The scattering parameter of the finite-range potential (1 − r³)²/r in the d wave, bounded by its Born series

In the continuum in three dimensions, H = −∇² + g v(r) (ħ = 1, mass ½), with v(r) = (1 − r³)²/r for r < 1 and v = 0 beyond. At zero energy and ℓ = 2 the radial function R approaches r² − a/r³. How tightly do N Born terms confine a at g = 40 and g = −20, and what changes with ℓ = 3?

Bounds are rounded outwards (lower ones down, upper ones up), as is the limit on the eigenvalues x, but coefficients in formulas go to the nearest. Percentages, except shares of μ, come from the printed numbers.

Expand R/r² = Σ(−g)ⁿfₙ from the free solution f₀ = 1. Later orders are bounded and solve −fₙ₊₁″ − 6fₙ₊₁′/r = v fₙ with fₙ₊₁′(1) = −5fₙ₊₁(1). Then a = m₀g − m₁g² + m₂g³ − …, with mₙ = fₙ₊₁(1).

v f₀ = 1/r − 2r² + r⁵
f₁ = 9/70 − r/6 + r⁴/18 − r⁷/84
m₀ = 1/180 ≈ 0.005555556
v f₁ = 9/(70r) − 1/6 − 9r²/35 + 7r³/18 + 9r⁵/70 − 73r⁶/252 + 5r⁹/63 − r¹²/84
f₂ = 163/17248 − 3r/140 + r²/84 + r⁴/140 − 7r⁵/900 − 3r⁷/1960 + 73r⁸/26208 − 5r¹¹/11088 + r¹⁴/22344
m₁ = 97/691600 ≈ 0.0001402545
m₂ ≈ 4.701991×10⁻⁶, m₃ ≈ 1.737900×10⁻⁷, m₄ ≈ 6.689345×10⁻⁹, m₅ ≈ 2.622793×10⁻¹⁰, m₆ ≈ 1.037494×10⁻¹¹

These are moments of a positive measure μ on the eigenvalues x of the Birman–Schwinger kernel K = √v (−∇²)⁻¹ √v, and a = ∫ g dμ/(1 + gx). Here Tr K = 9/70 ≈ 0.12857 and Tr K³ = 28229/373464000 ≈ 0.000075587, which exceeds each x³, so 0 < x < 1/23. For g > −23, Jensen's inequality for dμ shows that (g/180)/(1 + 873g/34580) is below a for repulsion and above it for attraction. For x dμ it gives a ≤ g/180 − (97g²/691600)/(1 + 0.0335247g). For (1 − 23x)dμ, whose mean is (m₁ − 23m₂)/(m₀ − 23m₁) ≈ 0.0137823, it gives a ≥ 0.00341095g/(1 + 0.0137823g) + 0.00214460g/(1 + g/23). With m₀m₂ − m₁² ≈ 6.4509×10⁻⁹, m₀m₃ − m₁m₂ ≈ 3.0602×10⁻¹⁰ and m₁m₃ − m₂² ≈ 2.2661×10⁻¹², the two-point Gauss rule sharpens the first formula to (g/180 + 0.000123298g²)/(1 + 0.0474394g + 0.000351289g²). Decimals are shown rounded, while these formulas, the Born sums and the bounds use unrounded ones. The tables use such rules for N moments, fixing nodes at the ends of the range as needed (Radau, Lobatto), and gaps are relative to a as found by direct integration.

At g = 40 the series diverges, its radius being below m₀/m₁ ≈ 39.61:
N | Born sum | lower | upper | gap
1 | 0.2222 | 0.081 | 0.223 | 117%
2 | −0.002185 | 0.110 | 0.141 | 25%
3 | 0.2987 | 0.1192 | 0.1264 | 5.9%
4 | −0.1462 | 0.12125 | 0.1230 | 1.4%
5 | 0.5388 | 0.12161 | 0.12197 | 0.30%
6 | −0.5355 | 0.121803 | 0.121883 | 0.066%
7 | 1.164 | 0.1218122 | 0.1218232 | 0.0090%
Direct integration (uncertified) gives 0.1218202, so the upper bound has 67% of the slack at N = 4.

At g = −20 the sector has no bound state, since 20 < 23:
N | Born sum | lower | upper | gap
1 | −0.1111 | −0.852 | −0.111 | 220%
2 | −0.1672 | −0.542 | −0.224 | 95%
3 | −0.2048 | −0.424 | −0.281 | 43%
4 | −0.2326 | −0.389 | −0.322 | 20%
5 | −0.2540 | −0.362 | −0.3328 | 8.7%
6 | −0.2708 | −0.347 | −0.33580 | 3.3%
7 | −0.2841 | −0.3381 | −0.336165 | 0.58%
Direct integration (uncertified) gives −0.336226, so the four-term sum misses by 31% and the Gauss rule by 4.2%.

With ℓ = 3, R approaches r³ − a/r⁴, R/r³ = Σ(−g)ⁿfₙ, f₀ = 1 and −fₙ₊₁″ − 8fₙ₊₁′/r = v fₙ with fₙ₊₁′(1) = −7fₙ₊₁(1):
v f₀ = 1/r − 2r² + r⁵
f₁ = 9/98 − r/8 + r⁴/22 − r⁷/98
m₀ = 9/4312 ≈ 0.002087199
v f₁ = 9/(98r) − 1/8 − 9r²/49 + 13r³/44 + 9r⁵/98 − 975r⁶/4312 + 71r⁹/1078 − r¹²/98
f₂ = 433269/92966720 − 9r/784 + r²/144 + 9r⁴/2156 − 13r⁵/2640 − 9r⁷/9604 + 65r⁸/34496 − 71r¹¹/213444 + r¹⁴/28812
m₁ = 47/1901592 ≈ 0.00002471613
m₂ ≈ 4.233298×10⁻⁷, m₃ ≈ 8.343939×10⁻⁹
Now Tr K = 9/98 ≈ 0.091837 and Tr K² = 41229/46483360 ≈ 0.00088696, so 0 < x < 1/33. For g > −33, 0.00176334g/(1 + 0.00845119g) + 0.000323855g/(1 + g/33) ≤ a ≤ 9g/4312 − (47g²/1901592)/(1 + 0.0171277g). At g = 40 that is 0.05856 ≤ a ≤ 0.06003, around the integrated 0.059333, a gap of 2.5% instead of 5.9%. The Gauss rule (9g/4312 + 0.0000284989g²)/(1 + 0.0254959g + 0.0000990948g²) gives a ≥ 0.059257. Numerically, the largest x is 1/44.22 instead of 1/25.06, and its share of μ 29% instead of 46%.